Weighted clusters for the SU(3) Heisenberg model on the breathing kagome lattice, J = (1, 0.8)

SU(3) spins, each with three colours, sit on the infinite breathing kagome lattice. Its 2D cell has three sites (A1 to A3), and A2(1,−1) is A2 shifted by (1,−1) cells. Each cell's six bonds form two symmetry classes:
class 1, J₁ = 1: A1–A2, A1–A3, A2–A3 (making triangles)
class 2, J₂ = 0.8: A1–A2(1,−1), A1–A3(0,−1), A2–A3(−1,0) (making triangles)
H = Σ J Pᵢⱼ counts each bond once. Pᵢⱼ swaps two sites' colours. Bound the ground-state energy per site, e.

Bounds are rounded outwards (lower ones down, upper ones up). Unless stated otherwise, gaps and percentages come from the printed numbers.

Let p₁, p₂ be the means of ⟨P⟩ over each class. Then e = p₁ + 0.8 p₂. The contents of Young diagrams with at most three rows show 2p₁ + p₂ ≥ −2 on a three-arm star (A1, A2, A3, A3(0,−1)) and 2p₁ + 2p₂ ≥ −2 on a four-arm star (A1, A2, A3, A3(0,−1), A2(1,−1)). Multiplying by 0.2 and 0.3 and summing gives e ≥ −1.0000.

Any state bounds e from above. These repeat a unit along the given cell vectors, perhaps with commuting or disjoint gates on top, so that interval arithmetic can evaluate them on the infinite lattice.
optimized unit | repeated by | e ≤
three unentangled spins | (1,0) (0,1) | 10⁻⁶
one 9-site cluster | (1,1) (1,−2) | −0.7681
two 9-site clusters joined by six 3-site gates | (3,−3) (1,1) | −0.7681

For Anderson's cluster bound, spread one cell's total couplings, 3 for p₁ and 2.4 for p₂, over the matching terms in a cluster, to make an operator W. Averaged over its symmetry copies, ⟨W⟩ = 3e in the ground state, so e ≥ λ/3 for its lowest eigenvalue λ. The weights can be tuned, and other terms added with weights that cancel over equivalent places, since neither changes that average. These are five of 38 clusters tried with tuned weights, each the best trade-off of bound and simplicity in its size range, except IV, picked as a weaker contrast:
I, A1 with its four neighbours: A1, A2, A3, A3(0,−1), A2(1,−1)
II, A1 with two of its four neighbours and four further sites: A1, A2, A3, A2(1,0), A3(−1,0), A1(0,1), A1(−1,1)
III, a class-1 triangle with its six neighbours: A1, A2, A3, A1(0,1), A2(1,0), A3(−1,0), A3(0,−1), A1(−1,1), A2(1,−1)
IV, a hexagon with three of its six neighbours: A1, A2, A3(−1,0), A1(−1,0), A2(0,−1), A3(0,−1), A1(−1,1), A2(1,−1), A3(−1,−1)
V, a class-2 bond with its five neighbours and four further sites: A1, A2(1,−1), A3(0,−1), A3, A3(1,−1), A2, A1(1,−1), A1(1,0), A2(1,0), A1(0,1), A2(2,−1)

The table has certified lower bounds on e, with the number of free weights in brackets. The gap is from a row's best bound to the best trial state's energy, relative to 1.3681, that state's depth below the infinite-temperature energy 0.6.
cluster | sites | bonds by class | equal weights | tuned weights | added pair terms | added three-site terms | gap | seconds
I | 5 | 3+3 | −1.2145 | −0.9266 (2) | none free | none free | 12% | 0.1
II | 7 | 3+6 | −1.1557 | −0.9133 (3) | −0.9132 (5) | −0.9126 (9) | 11% | 0.2
III | 9 | 3+9 | −1.1449 | −0.9012 (1) | none free | none free | 9.7% | 0.4
IV | 9 | 3+9 | −1.1707 | −1.0778 (1) | none free | none free | 23% | 0.3
V | 11 | 7+9 | −1.0047 | −0.8878 (7) | −0.8798 (20) | not run | 8.2% | 7
On V, tuned weights close 49% of the gap from −1.0047 and added pair terms 3.4%. The 7 sites of II beat the 9 of IV by 0.1652.

Number the sites of V from 1 to 11. Each row's terms share its weight evenly.
for | terms | equal weight | mean in a ground state of that W | tuned weight
p₁ | 1–4, 2–5 | 6/7 | −0.790 | 1.67
p₁ | 1–6, 2–7 | 6/7 | −0.934 | 0.551
p₁ | 4–6, 5–7 | 6/7 | −0.898 | 0.583
p₁ | 8–9 | 3/7 | −0.757 | 0.196
p₂ | 1–2 | 4/15 | 0.158 | 0.595
p₂ | 1–3, 2–3 | 8/15 | −0.123 | 0.549
p₂ | 4–9, 5–8 | 8/15 | 0.080 | 0.626
p₂ | 4–10, 5–11 | 8/15 | −0.093 | 0.534
p₂ | 8–11, 9–10 | 8/15 | −0.771 | 0.096
Equal weights let p₂ be −0.771 on 8–11 but 0.158 on the equivalent 1–2. Tuning gives these two terms the weights 0.048 and 0.60, and both means become −0.155 in a mixture of the tuned W's lowest states. For the Young diagrams [5,3,3], [4,4,3], [6,3,2], [5,4,2], [7,2,2], W's lowest levels are −2.6634, −2.6633, −2.6127, −2.6113, −2.2615, and no other sector goes below the least of them. With these rounded weights, interval Cholesky factorization proves W ≥ −2.6635, so e ≥ −0.8879. The table's −0.8878 comes from a separate certificate, with the weights tuned to seven decimals.

That optimum still tells apart operators that the lattice makes equivalent. Added terms equalize the sets (a), (b) and (c) in turn, each the best of up to four tried, using ten of the 13 further free weights.
set | added terms | mean just before its turn | weight
(a) | P on 1–7, 2–6 | 0.594 | 0.12
(a) | P on 1–10, 2–11 | 0.395 | −0.06
(a) | P on 3–4, 3–5 | 0.616 | −0.08
(a) | P on 6–9, 7–8 | 0.429 | 0.11
(a) | P on 8–10, 9–11 | 0.637 | −0.09
(b) | P on 1–11, 2–10 | 0.275 | 0.07
(b) | P on 3–8, 3–9 | 0.019 | −0.1
(b) | P on 4–11, 5–10 | 0.315 | 0.03
(c) | P on 1–5, 2–4 | 0.369 | 0.14
(c) | P on 1–9, 2–8 | 0.356 | 0.03
(c) | P on 3–6, 3–7 | 0.288 | −0.08
(c) | P on 4–8, 5–9 | 0.351 | −0.04
(c) | P on 6–10, 7–11 | 0.307 | −0.05
The nine earlier weights are now 1.63, 0.68, 0.44, 0.25, 0.66, 0.58, 0.62, 0.45, 0.09. With this rounding, W ≥ −2.6406, so e ≥ −0.8802, a gain of 0.0077. With unrounded weights, the three steps bring 27%, 52% and 21% of the gain. The table's −0.8798 comes from a separate certificate, with all 20 free weights tuned to seven decimals.

The best lower bound is the table's entry for V with added pair terms, whose certificate isn't printed. So −0.8798 ≤ e ≤ −0.7681, which is 0.7681 to 0.8798 below the unentangled state's 0. Diagonalizing 9 sites with periods (1,1) (1,−2) gives an uncertified −0.8626.
uncertified mean | optimum of cluster V | best trial state | difference × coefficient in e
p₁ | −0.7765 | −0.9618 | −0.1853
p₂ | −0.1291 | 0.2420 | 0.2969
The last column adds up to 0.1116, which differs from cluster V's gap of 0.1117 owing to rounding.

Retuning cluster III, without added terms, at other values of J₂ gives these bounds, beside its uncertified means:
J₂ | e ≥ | p₁ | p₂
0.2 | −0.9420 | −0.99 | 0.25
0.4 | −0.9014 | −0.96 | 0.16
0.6 | −0.8818 | −0.90 | 0.03
1 | −0.9755 | −0.46 | −0.51
1.2 | −1.1004 | −0.24 | −0.71
1.6 | −1.4252 | −0.02 | −0.88
Used as a trial state at another J₂, the original ground state has energy e + (p₂)(J₂ − 0.8), which can't be below that row's bound. Since e ≤ −0.7681, J₂ = 1.6 gives p₂ ≥ (−1.4252 + 0.7681)/0.8 ≥ −0.822 and J₂ = 0.2 gives p₂ ≤ (−0.9420 + 0.7681)/(−0.6) ≤ 0.290.